The occupation of 3b₁ in H₂NNa from energy bounds alone

H₂NNa is planar (yz), with N–Na in that order along the twofold axis z. It has N–H = 1.02 Å, N–Na = 2.07 Å and ∠HNNa = 128°. Ĥ is the Coulomb Hamiltonian of 8 electrons (12 more are frozen) in 9 orbitals: 5a₁² 2b₂² 6a₁² 2b₁² of Hartree–Fock (RHF) in cc-pVDZ, and the span of their 5 most occupied MP2 natural virtuals. Its rounded integrals define a finite-basis problem, not the continuum one. Energies are in mEh, with totals counted from E(RHF) = −217.438 Eh. The Fock levels are 5a₁ −953 (65% on N), 2b₂ −484 (57% on N), 6a₁ −358 (82% on N), 2b₁ −249 (93% on N), 3b₁ 735, 7a₁ 743, 3b₂ 759 (56% on H), 8a₁ 809 and 4b₂ 1040. Percentages are uncertified weights of orbitals on sets of like atoms and, below, of vectors in excitations i → a of the RHF determinant (only the largest are listed).

ψ is the lowest of 1408 ¹A₁ states (in C₂v), and A is the occupation of 3b₁, the number of electrons in that orbital. Operators are projected on these states. Enclose ⟨A⟩ in ψ from the concavity of the lowest energy of Ĥ + λA, using a sharp floor under the second level and these trial states, found anew at each λ in fixed orbitals: Ritz vectors in the Hartree–Fock determinant's Krylov spaces. Bounds are rounded outwards. Widths are taken from the printed bounds; other table entries, intermediate steps and diagnostics use unrounded values.

As exceptions, the worked example's bounds on ⟨A⟩, its δ, each λ* and ratios quoted in the text come from the printed numbers. The Ritz bound U is rounded up, and Temple's L down.

The RHF value is 0. A's spectrum lies between A₋ = 0 and A₊ = 2. With ψ as a trial state, the lowest ¹A₁ level of Ĥ + λA obeys E₀(λ) ≤ E₀(0) + λ⟨A⟩. So ⟨A⟩ is enclosed by a Ritz bound U ≥ E₀(0) and Temple's L = E − σ²/(β − E) ≤ E₀(±λ), where E and σ are a trial state's mean energy and spread. β is the second level (at λ = 0, 67% 2b₁ → 3b₁) rounded down, and is proved by an untimed Cholesky factorization after lifting the lowest state. λ is in mEh.

Krylov 6 (6 functions) has U = −121.018. At λ = 100, L = −118.2022 − 9.9406²/(587 + 118.2022) ≈ −118.343, so ⟨A⟩ ≥ (−118.343 + 121.018)/100 ≈ 0.0267. At λ = −100, L = −124.3466 − 13.873²/(457 + 124.3466) ≈ −124.678, so ⟨A⟩ ≤ (−121.018 + 124.678)/100 ≈ 0.0366.
λ | E | σ | β | L | ⟨A⟩
−500 | −151.660 | 76.2 | 84 | −176.282 | ≤ 0.1106
−200 | −128.399 | 18.9 | 369 | −129.119 | ≤ 0.0406
−100 | −124.347 | 13.9 | 457 | −124.678 | ≤ 0.0366
−50 | −122.608 | 12.3 | 498 | −122.853 | ≤ 0.0367
−20 | −121.638 | 11.6 | 521 | −121.848 | ≤ 0.0415
0 | −121.018 | 11.2 | 536 | −121.210 | –
20 | −120.419 | 10.9 | 549 | −120.596 | ≥ 0.0211
50 | −119.556 | 10.4 | 567 | −119.715 | ≥ 0.0260
100 | −118.202 | 9.94 | 587 | −118.343 | ≥ 0.0267
200 | −115.769 | 9.42 | 602 | −115.893 | ≥ 0.0256
500 | −110.038 | 9.59 | 613 | −110.166 | ≥ 0.0217

Summed over excited states, the uncertified curvature −E₀″(0) is χ = 2×0.0803²/1131 (34% 6a₁ 2b₁ → 3b₁ 7a₁) + 2×0.0633²/1635 (14% 2b₂² → 8a₁²) + 2×0.0469²/1682 (25% 2b₂² → 7a₁²) + 2×0.0533²/2036 (14% 5a₁ 6a₁ → 3b₂²) + … ≈ 5.21×10⁻⁵. If the uncertainty δ = U − L(0) = 0.192 and χ stayed constant, ±λ would give a width of 2δ/λ + χλ, which is least, 0.0089, at λ* = √(0.384/(5.21×10⁻⁵)) ≈ 86. Of the actual 0.0099, rounding aside, about 54% comes from curvature, 37% from the errors of L and the rest from the error of U. Upper bounds E cannot replace L: doing so at λ = ±2 would claim [0.03041, 0.03051], and miss the true 0.03062.

For each trial space, trying round λ in a range set by λ*, the excitation gap and A's spread, and with the width in units of 0.0306, the distance from RHF's 0 to the uncertified true 0.0306:
trial | dimension | ms each | δ | λ* | best λ tried | lower | upper | width
RHF | 1 | <0.1 | 530 | 4500 | 5000, −200 | A₋ | A₊ | 65
Krylov 2 | 2 | 4 | 58 | 1500 | 2000, −200 | A₋ | 0.46 | 15
Krylov 4 | 4 | 8 | 2.9 | 330 | 500, −200 | 0.016 | 0.065 | 1.6
Krylov 6 | 6 | 12 | 0.19 | 86 | ±100 | 0.0267 | 0.0366 | 0.32
Krylov 8 | 8 | 16 | 0.013 | 22 | ±20 | 0.0294 | 0.0319 | 0.082
Krylov 12 | 12 | 25 | 0.00019 | 2.7 | ±2 | 0.03046 | 0.03077 | 0.010

From Krylov 6 to Krylov 12, δ shrinks 1000-fold and the width 32-fold. The largest changes of occupation from RHF are 2b₂ −0.030, 6a₁ −0.033, 2b₁ −0.032, 3b₁ +0.031 and 7a₁ +0.028 (uncertified).

Varying N–Na, with new orbitals, Krylov 12 gives:
N–Na | RHF value | β − U | δ | λ | lower | upper
1.80 Å | 0 | 670 | 0.00014 | ±2 | 0.02965 | 0.02990
2.07 Å | 0 | 657 | 0.00019 | ±2 | 0.03046 | 0.03077
2.40 Å | 0 | 634 | 0.00025 | ±2 | 0.03081 | 0.03118
2.80 Å | 0 | 598 | 0.00033 | ±5 | 0.03047 | 0.03087
3.30 Å | 0 | 546 | 0.00070 | ±5 | 0.02953 | 0.03007

So ⟨A⟩ rises at each step up to 2.40 Å.